A particle in a polyomino of 14 squares

· · A B C
D E F G ·
H I J K ·
L M N · ·

A to N are unit squares. Bound the lowest eigenvalue λ of the continuum −∇² in the lettered region, with ψ = 0 on its walls. Where is the coarse lower bound's slack?

Bounds are rounded outwards (lower ones down, upper ones up). Gaps come from the printed bounds.

Enlarging the region lowers λ, so the enclosing 5×4 box gives λ ≥ π²(1/25 + 1/16) ≥ 1.011. Rounding it into a disc of the same area 14 also lowers it (Faber–Krahn), so λ ≥ 2.4048²π/14 ≥ 1.297. Along a wall-to-wall chord of length ℓ, the kinetic energy is at least π²/ℓ² per unit probability. Summed over the axis-parallel chords through a point, 1/ℓ² is 1/16 + 1/16 = 1/8 in F and J; 1/16 + 1/9 = 25/144 in A, D, E, G, H, I, K and N; 1/9 + 1/9 = 2/9 in B, L and M; 1/9 + 1 = 10/9 in C. So λ ≥ π²/8 ≥ 1.233.

The inscribed 3×3 rectangle DEFHIJLMN gives λ ≤ 2π²/9 ≤ 2.194. A better trial state mixes the normalized ground states of three rectangles, each extended by zero: u₁ on DEFHIJLMN (3×3, level 2.194), u₂ on DEFGHIJK (4×2, level 3.085) and u₃ on ABFGJK (2×3, level 3.565). Where they overlap, (∫uᵢuⱼ, ∫∇uᵢ·∇uⱼ) is (0.722, 1.24) for u₁u₂; (0.113, −0.384) for u₁u₃; (0.486, 0.834) for u₂u₃. These are rounded to the safe side, and ψ = 5u₁ + u₂ + 2u₃ has ∫ψ² ≥ 41.424 and ∫|∇ψ|² ≤ 80.251, so λ ≤ 1.938.

Hersch's method gives each shared edge its own number p, and adds p∫ψ² over that edge to the energy on one side and −p∫ψ² on the other, which changes nothing in total. Each square then separates into intervals with these Robin coefficients at their ends (∞ at walls), and λ is at least the lowest square's level. The table gives each interval's two coefficients and its ground state, with rounded constants and coordinates measured within the square, and adds up the exact levels, each rounded down.

square | x ends: ground state | y ends: ground state | level ≥
A | (∞, 0.5): sin(1.84x) | (−1.5, ∞): sinh(1.29(1−y)) | 3.373 − 1.659 = 1.714
B | (−0.5, 2.87): sin(0.717(1−x) + 0.24) | (−0.57, ∞): sin(1.09(1−y)) | 0.514 + 1.184 = 1.698
C | (−2.87, ∞): sinh(2.85(1−x)) | (∞, ∞): sin(πy) | −8.128 + 9.869 = 1.741
D | (∞, −0.8): sin(0.759x) | (−0.59, ∞): sin(1.06(1−y)) | 0.576 + 1.133 = 1.709
E | (0.8, −0.4): sin(0.266x + 0.32) | (−0.39, ∞): sin(1.27(1−y)) | 0.070 + 1.622 = 1.692
F | (0.4, 0.58): cos(0.948x − 0.40) | (−0.13, 1.5): sin(0.890(1−y) + 0.54) | 0.899 + 0.792 = 1.691
G | (−0.58, ∞): sin(1.08(1−x)) | (0.05, 0.57): cos(0.731y − 0.068) | 1.159 + 0.534 = 1.693
H | (∞, −0.8): sin(0.759x) | (0.65, 0.59): cos(1.06y − 0.55) | 0.576 + 1.121 = 1.697
I | (0.8, 0.09): cos(0.856x − 0.75) | (0.68, 0.39): cos(0.983y − 0.61) | 0.733 + 0.966 = 1.699
J | (−0.09, 1.21): cos(0.852x + 0.11) | (1.13, 0.13): cos(0.985y − 0.85) | 0.725 + 0.970 = 1.695
K | (−1.21, ∞): sinh(0.811(1−x)) | (∞, −0.05): sin(1.54y) | −0.658 + 2.366 = 1.708
L | (∞, −0.75): sin(0.845x) | (∞, −0.65): sin(0.990y) | 0.713 + 0.979 = 1.692
M | (0.75, 0.18): cos(0.896x − 0.70) | (∞, −0.68): sin(0.949y) | 0.801 + 0.900 = 1.701
N | (−0.18, ∞): sin(1.45(1−x)) | (∞, −1.13): sinh(0.633y) | 2.093 − 0.401 = 1.692

Hence λ ≥ 1.691, set by F. Subdividing tightens this. Each row below uses the optimal p on its grid for the lower bound, and Rayleigh–Ritz with piecewise biquadratic functions for the upper one. Graded parts grow as 1:3:5:… from both ends.

parts per side | numbers p | functions | lower | upper | gap/upper | time
1 | 19 | 39 | 1.697 | 1.818 | 6.7% | 8 ms
2 equal | 94 | 189 | 1.747 | 1.806 | 3.3% | 20 ms
4 equal | 412 | 825 | 1.775 | 1.802 | 1.5% | 50 ms
8 equal | 1720 | 3441 | 1.788 | 1.800 | 0.67% | 0.2 s
8 graded | 1720 | 3441 | 1.7926 | 1.7990 | 0.36% | 0.1 s
16 graded | 7024 | 14049 | 1.7969 | 1.7988 | 0.11% | 0.8 s

The certificate's 1.691 closes 79% of the gap between Faber–Krahn's 1.297 and the upper bound 1.7988.

With undivided squares, the best p makes all 14 levels equal, and their Lagrange multipliers act as probabilities. On the best trial state the 14 inequalities have a total slack of 1.7988 − 1.697 ≈ 0.10. The shares, uncertified, are:

square | multiplier | trial probability | slack
I | 23.8% | 25.8% | 1.4%
J | 20.1% | 19.8% | 34.4%
F | 16.5% | 14.6% | 37.4%
E | 9.6% | 10.2% | 6.8%
M | 6.7% | 7.1% | 0.4%
H | 5.4% | 6.2% | 0.1%
G | 5.1% | 4.2% | 1.8%
N | 3.4% | 3.4% | 4.8%
K | 2.8% | 2.6% | 5.0%
D | 1.8% | 2.1% | <0.1%
L | 1.6% | 1.9% | <0.1%
A | 1.8% | 1.2% | 4.9%
B | 1.4% | 0.9% | 2.7%
C | <0.1% | <0.1% | 0.3%